Gap of a frustration-free condensate with 4 modes

N bosons with annihilators a, b, c, d have the Hamiltonian H/N, where H = 2B₁†B₁ + 2B₂†B₂ + B₃†B₃ + B₄†B₄ + B₅†B₅ + B₆†B₆ and
B₁ = ac − 2ad
B₂ = ad − b²
B₃ = bc − 2bd
B₄ = c² − 2cd
B₅ = c² − 4d²
B₆ = cd − 2d²
Bound the least nonzero level Δ as N → ∞.

All bounds are rounded outwards (lower ones down, upper ones up). The percentage width comes from the printed bounds.

H is a sum of positive terms hᵢⱼ, one for each pair of particles. On monomials in the creation operators it acts by differentiation, and is an integer matrix. It conserves n(b) + 2n(c) + 2n(d). Two particles: H = [[2,−4,0], [−4,10,−4], [0,−2,4]] on ac,ad,b²; H = [[1,−2], [−2,4]] on bc,bd; H = [[4,−2,−8], [−4,5,−4], [−8,−2,40]] on c²,cd,d²; and H = 0 on any other pair. So a pair term has norm at most 41.828.

Upper bounds. A condensate φ on which every B vanishes has zero energy. Move one boson to an eigenvector of the weighted sum of ∇B∇Bᵀ/|φ|². That state is an eigenstate of H/N up to an error of order 1/√N, so each nonzero eigenvalue x is at least Δ. A search for condensates with low x gave these examples. By amplitudes a:b:c:d,
1:0:0:0 has [[0,0,0,0], [0,0,0,0], [0,0,2,−4], [0,0,−4,10]], x²(x² − 12x + 4) = 0, so Δ ≤ 6 − 4√2 ≤ 0.343146.
0:0:2:1 has [[2,0,0,0], [0,0,0,0], [0,0,21,−42], [0,0,−42,84]]/5, x²(5x − 2)(x − 21) = 0, so Δ ≤ 2/5.
1:4:32:16 has [[512,−256,0,32], [−256,128,0,−16], [0,0,5394,−10788], [32,−16,−10788,21578]]/1297, x²(1682209x² − 35812764x + 17271588) = 0, so Δ ≤ 0.4938.
1:1:2:1 has [[2,−4,0,2], [−4,8,0,−4], [0,0,24,−48], [2,−4,−48,98]]/7, x²(49x² − 924x + 1248) = 0, so Δ ≤ (66 − 2√777)/7 ≤ 1.465.
1:2:8:4 has [[32,−32,0,8], [−32,32,0,−8], [0,0,342,−684], [8,−8,−684,1370]]/85, x²(7225x² − 150960x + 110124) = 0, so Δ ≤ 0.7570.

Lower bounds. H² sums products of pair terms that coincide (≥ 0), share one particle (T) or are disjoint (R ≥ 0). If T + tR ≥ κH for n particles and some fixed t, averaging over the n-subsets of N particles gives T + tR(n − 3)/(N − 3) ≥ κH(N − 2)/(n − 2). For large N the left side is at most H², so Δ ≥ κ/(n − 2). For n = 3, κ is the least generalized eigenvalue away from the zero mode. On the classes of connected states on which H acts:
a²c,a²d,ab²: H = [[4,−8,0], [−8,20,−4], [0,−4,4]], T = [[40,−96,16], [−96,232,−40], [16,−40,8]], κ² − 12κ + 4 = 0, κ = 6 − 4√2
abc,abd,b³: H = [[3,−6,0], [−6,14,−12], [0,−2,12]], T = [[20,−44,24], [−44,112,−144], [4,−24,96]], 3κ² − 44κ + 152 = 0, κ = (22 − 2√7)/3
ac²,acd,ad²,b²c,b²d: H = [[8,−6,−8,0,0], [−12,17,−12,−4,0], [−8,−6,60,0,−4], [0,−2,0,6,−4], [0,0,−4,−4,12]], T = [[72,−52,−128,8,32], [−104,256,−584,−36,48], [−128,−292,1832,40,−232], [8,−18,40,26,−52], [32,24,−232,−52,112]], 44κ⁴ − 2167κ³ + 26359κ² − 74426κ − 142744 = 0, κ = −1.278
bc²,bcd,bd²: H = [[6,−4,−8], [−8,10,−8], [−8,−4,48]], T = [[34,−20,−56], [−40,98,−232], [−56,−116,688]], 7κ² − 152κ + 633 = 0, κ = (76 − √1345)/7
c³,c²d,cd²,d³: H = [[12,−4,−8,0], [−12,14,−8,−24], [−24,−8,50,−12], [0,−8,−4,120]], T = [[120,−36,−120,192], [−108,330,−168,−2088], [−360,−168,1050,−1404], [192,−696,−468,9624]], 7κ³ − 776κ² + 18417κ − 107640 = 0, κ = 8.942
That proves nothing.
For n = 4, t = 1, κ is the least generalized eigenvalue away from the zero mode. On the worst classes of connected states on which H acts:
a³c,a³d,a²b²: H = [[6,−12,0], [−12,30,−4], [0,−6,4]], T + R = [[120,−288,32], [−288,696,−80], [48,−120,16]], κ² − 24κ + 16 = 0, κ = 12 − 8√2
a²bc,a²bd,ab³: H = [[5,−10,0], [−10,24,−12], [0,−4,12]], T + R = [[80,−184,72], [−184,456,−264], [24,−88,120]], 5κ² − 130κ + 656 = 0, κ = (65 − 3√105)/5
a²c²,a²cd,a²d²,ab²c,ab²d,b⁴: H = [[12,−10,−8,0,0,0], [−20,29,−20,−4,0,0], [−8,−10,80,0,−4,0], [0,−4,0,8,−8,0], [0,0,−8,−8,22,−24], [0,0,0,0,−2,24]], T + R = [[240,−232,−192,24,32,0], [−464,928,−1680,−92,96,0], [−192,−840,4528,72,−352,96], [48,−92,144,90,−172,96], [64,96,−704,−172,440,−768], [0,0,16,8,−64,480]], κ = −0.3825
abc²,abcd,abd²,b³c,b³d: H = [[10,−8,−8,0,0], [−16,22,−16,−12,0], [−8,−8,68,0,−12], [0,−2,0,15,−6], [0,0,−4,−6,24]], T + R = [[154,−132,−152,48,96], [−264,554,−1048,−276,216], [−152,−524,2904,168,−936], [16,−46,56,198,−204], [32,36,−312,−204,528]], κ = 5.872
ac³,ac²d,acd²,ad³,b²c²,b²cd,b²d²: H = [[18,−8,−8,0,0,0,0], [−24,28,−16,−24,−4,0,0], [−24,−16,72,−24,0,−4,0], [0,−8,−8,150,0,0,−4], [0,−2,0,0,12,−6,−8], [0,0,−4,0,−12,19,−12], [0,0,0,−6,−8,−6,60]], T + R = [[384,−188,−248,384,16,32,0], [−564,1098,−968,−2856,−104,72,128], [−744,−968,3818,−4356,112,−308,128], [384,−952,−1452,17520,64,56,−784], [24,−52,56,96,156,−116,−160], [96,72,−308,168,−232,406,−664], [0,64,64,−1176,−160,−332,1984]], κ = −1.066
That proves nothing.

Lower bounds on Δ as n grows. Knabe's version uses only the n-particle gap ε and the pair term's norm, and the other columns are κ/(n − 2):
n | largest matrix | gap ε of H ≥ | Knabe (ε − 41.828)/(n − 2) | t = 0 | t = 1 | t = 100 | seconds
3 | 5 | 4 | none | fails (≈ −1.3) | fails (≈ −1.3) | fails (≈ −1.3) | 0.02
4 | 7 | 4.379 | none | fails (≈ −0.57) | fails (≈ −0.53) | fails (≈ −0.37) | 0.02
5 | 9 | 4.739 | none | fails (≈ −0.27) | fails (≈ −0.22) | fails (≈ −0.082) | 0.03
7 | 15 | 5.442 | none | fails (≈ −0.036) | 0.0370 | 0.145 | 0.08
10 | 26 | 6.482 | none | 0.107 | 0.180 | 0.264 | 0.2
15 | 51 | 8.205 | none | 0.207 | 0.268 | 0.331 | 0.5
25 | 126 | 11.64 | none | 0.280 | 0.327 | 0.343145 | 2

So 0.343145 ≤ Δ ≤ 0.343146, a width of under 0.001% of the upper bound. A worst state (uncertified) at n = 25, t = 100 has mean composition 95:2:3:<1%, against 100:0:0:0% for the best condensate above.